Order of two Bloch levels at k = (0, 1/2, 1/2) in a body-centred orthorhombic lattice with space group I222

A particle in the infinite continuum has H = −∇² + V, with

V = 0.8 C₁ − 0.4 C₂ + 0.6 C₃
C₁ = cos y cos z
C₂ = cos x cos y
C₃ = sin 2x sin y sin z

The coordinates are the phases bᵢ·r of the conventional cell's reciprocal basis, so ∇² = ∂x² + 1.5∂y² + 0.5∂z², with energies in units of ħ²b₁²/2m. Reciprocal vectors G = (h, j, l) have integer entries with h + j + l even, and |G|² = h² + 1.5j² + 0.5l².

At Bloch vector k = (0, 1/2, 1/2), sector A is even under (x, y, z) → (x, −y, −z). Sector B is odd under (x, −y, −z). Bound their lowest levels, E_A and E_B, and Δ = E_B − E_A.

Bounds are rounded outwards (lower ones down, upper ones up). Percentages and bounds on Δ come from the printed numbers.

Term by term V ≥ −(0.8×1 + 0.4×1 + 0.6×1) = −1.8, and subdividing the cell proves V ≥ v = −1.21.

Sector A has symmetrized waves of kinetic energy 0.5, 1.5, 1.5, …, of which 16 are needed.

function | kinetic energy t | mean square
f₁ = cos(y/2 + z/2) | 0.5 | 1/2
f₂ = cos x cos(y/2 − z/2) | 1.5 | 1/4
f₃ = cos(y/2 − 3z/2) | 1.5 | 1/2
f₄ = cos x cos(y/2 + 3z/2) | 2.5 | 1/4
f₅ = cos(3y/2 − z/2) | 3.5 | 1/2
f₆ = cos(y/2 + 5z/2) | 3.5 | 1/2
f₇ = sin 2x cos(y/2 + z/2) | 4.5 | 1/4
f₈ = cos x cos(3y/2 + z/2) | 4.5 | 1/4
f₉ = cos(3y/2 + 3z/2) | 4.5 | 1/2
f₁₀ = sin 2x cos(y/2 − 3z/2) | 5.5 | 1/4
f₁₁ = cos x cos(3y/2 − 3z/2) | 5.5 | 1/4
f₁₂ = cos(3y/2 − 5z/2) | 6.5 | 1/2
f₁₃ = sin 2x cos(3y/2 − z/2) | 7.5 | 1/4
f₁₄ = sin 2x cos(y/2 + 5z/2) | 7.5 | 1/4
f₁₅ = sin 2x cos(3y/2 + 3z/2) | 8.5 | 1/4
f₁₆ = sin 2x cos(3y/2 − 5z/2) | 10.5 | 1/4

C₁f₁ = (1/4) f₁ + (1/4) f₃ + (1/4) f₅ + (1/4) f₉
C₂f₁ = (1/2) f₂ + (1/2) f₈
C₃f₁ = −(1/4) f₇ + (1/4) f₁₀ + (1/4) f₁₃ − (1/4) f₁₅
Vf₁ = 0.2 f₁ − 0.2 f₂ + 0.2 f₃ + 0.2 f₅ − 0.15 f₇ − 0.2 f₈ + 0.2 f₉ + 0.15 f₁₀ + 0.15 f₁₃ − 0.15 f₁₅
C₁f₃ = (1/4) f₁ + (1/4) f₅ + (1/4) f₆ + (1/4) f₁₂
C₂f₃ = (1/2) f₄ + (1/2) f₁₁
C₃f₃ = (1/4) f₇ − (1/4) f₁₃ − (1/4) f₁₄ + (1/4) f₁₆
Vf₃ = 0.2 f₁ − 0.2 f₄ + 0.2 f₅ + 0.2 f₆ + 0.15 f₇ − 0.2 f₁₁ + 0.2 f₁₂ − 0.15 f₁₃ − 0.15 f₁₄ + 0.15 f₁₆

So f₁ has energy θ = 0.5 + 0.2 = 0.7, and squared couplings (after normalization) w₂ = 0.2²/2 = 0.02, w₃ = 0.2² = 0.04, w₅ = 0.2² = 0.04, w₇ = 0.15²/2 = 0.01125, w₈ = 0.2²/2 = 0.02, w₉ = 0.2² = 0.04, w₁₀ = 0.15²/2 = 0.01125, w₁₃ = 0.15²/2 = 0.01125 and w₁₅ = 0.15²/2 = 0.01125. Orthogonal to f₁ and f₃, H ≥ t + v ≥ 1.5 − 1.21 = 0.29. So E = 0.237 is a lower bound if the Schur complement of H − E on f₁ and f₃ is nonnegative. Each other function lowers that by at most the product of its couplings over t + v − E, which leaves 1/2 × [[a, b], [b, c]], with
a = 0.463 − 0.02/0.053 − 0.04/2.053 − 0.07125/3.053 − 0.01125/4.053 − 0.01125/6.053 − 0.01125/7.053 ≥ 0.0365
c = 1.263 − 0.02/1.053 − 0.08/2.053 − 0.01125/3.053 − 0.02/4.053 − 0.04/5.053 − 0.0225/6.053 − 0.01125/9.053 ≥ 1.1835
|b| = |0.2 − 0.04/2.053 + 0.01125/3.053 + 0.01125/6.053| ≤ 0.1861
As a > 0 and ac ≥ b², E_A ≥ 0.237. From above, f₁ + u f₃ has energy (0.7 + 0.4 u + 1.5 u²)/(1 + u²), and u = −0.24 gives E_A ≤ 0.653.

Sector B starts at t = 0.5, 1.5, 1.5, …, of which 16 are needed.

function | t | mean square
g₁ = sin(y/2 + z/2) | 0.5 | 1/2
g₂ = cos x sin(y/2 − z/2) | 1.5 | 1/4
g₃ = sin(y/2 − 3z/2) | 1.5 | 1/2
g₄ = cos x sin(y/2 + 3z/2) | 2.5 | 1/4
g₅ = sin(3y/2 − z/2) | 3.5 | 1/2
g₆ = sin(y/2 + 5z/2) | 3.5 | 1/2
g₇ = sin 2x sin(y/2 + z/2) | 4.5 | 1/4
g₈ = cos x sin(3y/2 + z/2) | 4.5 | 1/4
g₉ = sin(3y/2 + 3z/2) | 4.5 | 1/2
g₁₀ = sin 2x sin(y/2 − 3z/2) | 5.5 | 1/4
g₁₁ = cos x sin(3y/2 − 3z/2) | 5.5 | 1/4
g₁₂ = sin(3y/2 − 5z/2) | 6.5 | 1/2
g₁₃ = sin 2x sin(3y/2 − z/2) | 7.5 | 1/4
g₁₄ = sin 2x sin(y/2 + 5z/2) | 7.5 | 1/4
g₁₅ = sin 2x sin(3y/2 + 3z/2) | 8.5 | 1/4
g₁₆ = sin 2x sin(3y/2 − 5z/2) | 10.5 | 1/4

C₁g₁ = −(1/4) g₁ − (1/4) g₃ + (1/4) g₅ + (1/4) g₉
C₂g₁ = −(1/2) g₂ + (1/2) g₈
C₃g₁ = (1/4) g₇ − (1/4) g₁₀ + (1/4) g₁₃ − (1/4) g₁₅
Vg₁ = −0.2 g₁ + 0.2 g₂ − 0.2 g₃ + 0.2 g₅ + 0.15 g₇ − 0.2 g₈ + 0.2 g₉ − 0.15 g₁₀ + 0.15 g₁₃ − 0.15 g₁₅
C₁g₃ = −(1/4) g₁ + (1/4) g₅ − (1/4) g₆ + (1/4) g₁₂
C₂g₃ = −(1/2) g₄ + (1/2) g₁₁
C₃g₃ = −(1/4) g₇ − (1/4) g₁₃ + (1/4) g₁₄ + (1/4) g₁₆
Vg₃ = −0.2 g₁ + 0.2 g₄ + 0.2 g₅ − 0.2 g₆ − 0.15 g₇ − 0.2 g₁₁ + 0.2 g₁₂ − 0.15 g₁₃ + 0.15 g₁₄ + 0.15 g₁₆

Here θ = 0.5 − 0.2 = 0.3, and w₂ = 0.2²/2 = 0.02, w₃ = 0.2² = 0.04, w₅ = 0.2² = 0.04, w₇ = 0.15²/2 = 0.01125, w₈ = 0.2²/2 = 0.02, w₉ = 0.2² = 0.04, w₁₀ = 0.15²/2 = 0.01125, w₁₃ = 0.15²/2 = 0.01125 and w₁₅ = 0.15²/2 = 0.01125. Keeping g₁ and g₃, with E = 0.108 below 1.5 − 1.21:
a = 0.192 − 0.02/0.182 − 0.04/2.182 − 0.07125/3.182 − 0.01125/4.182 − 0.01125/6.182 − 0.01125/7.182 ≥ 0.0353
c = 1.392 − 0.02/1.182 − 0.08/2.182 − 0.01125/3.182 − 0.02/4.182 − 0.04/5.182 − 0.0225/6.182 − 0.01125/9.182 ≥ 1.3175
|b| = |−0.2 − 0.04/2.182 + 0.01125/3.182 + 0.01125/6.182| ≤ 0.213
As a > 0 and ac ≥ b², E_B ≥ 0.108. From above, g₁ + u g₃ has energy (0.3 − 0.4 u + 1.5 u²)/(1 + u²), and u = 0.16 gives E_B ≤ 0.268.

So far −0.545 ≤ Δ ≤ 0.031, which leaves the order open. Now let P project on a sector's n functions of least kinetic energy, listed above or not. Ritz's upper bound ignores the rest. Schur's lower bound keeps the couplings to them, but lowers V to −1.21 among them. Aronszajn's lowers W = V + 1.21 ≥ 0 to WP(PWP)⁻¹PW, and also bounds the second level, which Temple's inequality needs.

sector | n | Ritz (upper) | Schur | Aronszajn | Temple | (upper − best lower)/splitting | time
A | 1 | 0.70 | 0.16 | 0.20 | no bound | 126% | 4 ms
A | 4 | 0.635 | 0.585 | 0.587 | 0.384 | 12% | 4 ms
A | 15 | 0.6086 | 0.5991 | 0.5993 | 0.5532 | 2.4% | 6 ms
A | 35 | 0.60134 | 0.60112 | 0.60112 | 0.59893 | 0.056% | 9 ms
A | 77 | 0.601160 | 0.601146 | 0.601146 | 0.600919 | 0.0035% | 20 ms
A | 170 | 0.60114767 | 0.60114762 | 0.60114762 | 0.60114643 | 1.3×10⁻⁵% | 68 ms
B | 1 | 0.30 | 0.02 | 0.06 | no bound | 61% | 4 ms
B | 4 | 0.249 | 0.186 | 0.192 | 0.044 | 14% | 5 ms
B | 15 | 0.2108 | 0.2047 | 0.2049 | 0.1767 | 1.5% | 6 ms
B | 35 | 0.20597 | 0.20574 | 0.20574 | 0.20368 | 0.058% | 9 ms
B | 77 | 0.2057760 | 0.2057671 | 0.2057671 | 0.2056293 | 0.0023% | 19 ms
B | 170 | 0.20576775 | 0.20576769 | 0.20576769 | 0.20576651 | 1.5×10⁻⁵% | 68 ms

Hence −0.39537998 ≤ Δ ≤ −0.39537987, and B is lower. Among all the levels at this k (uncertified), E_A is band 2 and E_B is band 1.

First-order perturbation theory gives Δ = −0.4. Second order gives 0.7 − 0.06/1 − 0.04/3 − 0.07125/4 − 0.01125/5 − 0.01125/7 − 0.01125/8 ≈ 0.6036 for A, which is provably too high, by about 0.62% of |Δ|. For B it gives 0.3 − 0.06/1 − 0.04/3 − 0.07125/4 − 0.01125/5 − 0.01125/7 − 0.01125/8 ≈ 0.2036, which is provably too low, by about 0.55% of |Δ|.

Against E_B ≈ 0.205768, at n = 15 the Ritz value, 0.210759, is 0.004991 too high and the Schur bound, 0.204786, is 0.000982 too low. The omitted part of the state has mean kinetic energy 6.7 and mean potential −0.2 (uncertified), where the bound assumes −1.21. Giving every omitted function the least of their kinetic energies, 5.5, makes the Schur bound 0.202641, which multiplies its error by 3.2. Using the floor −1.8 instead makes the Schur bound 0.204005, which multiplies its error by 1.8.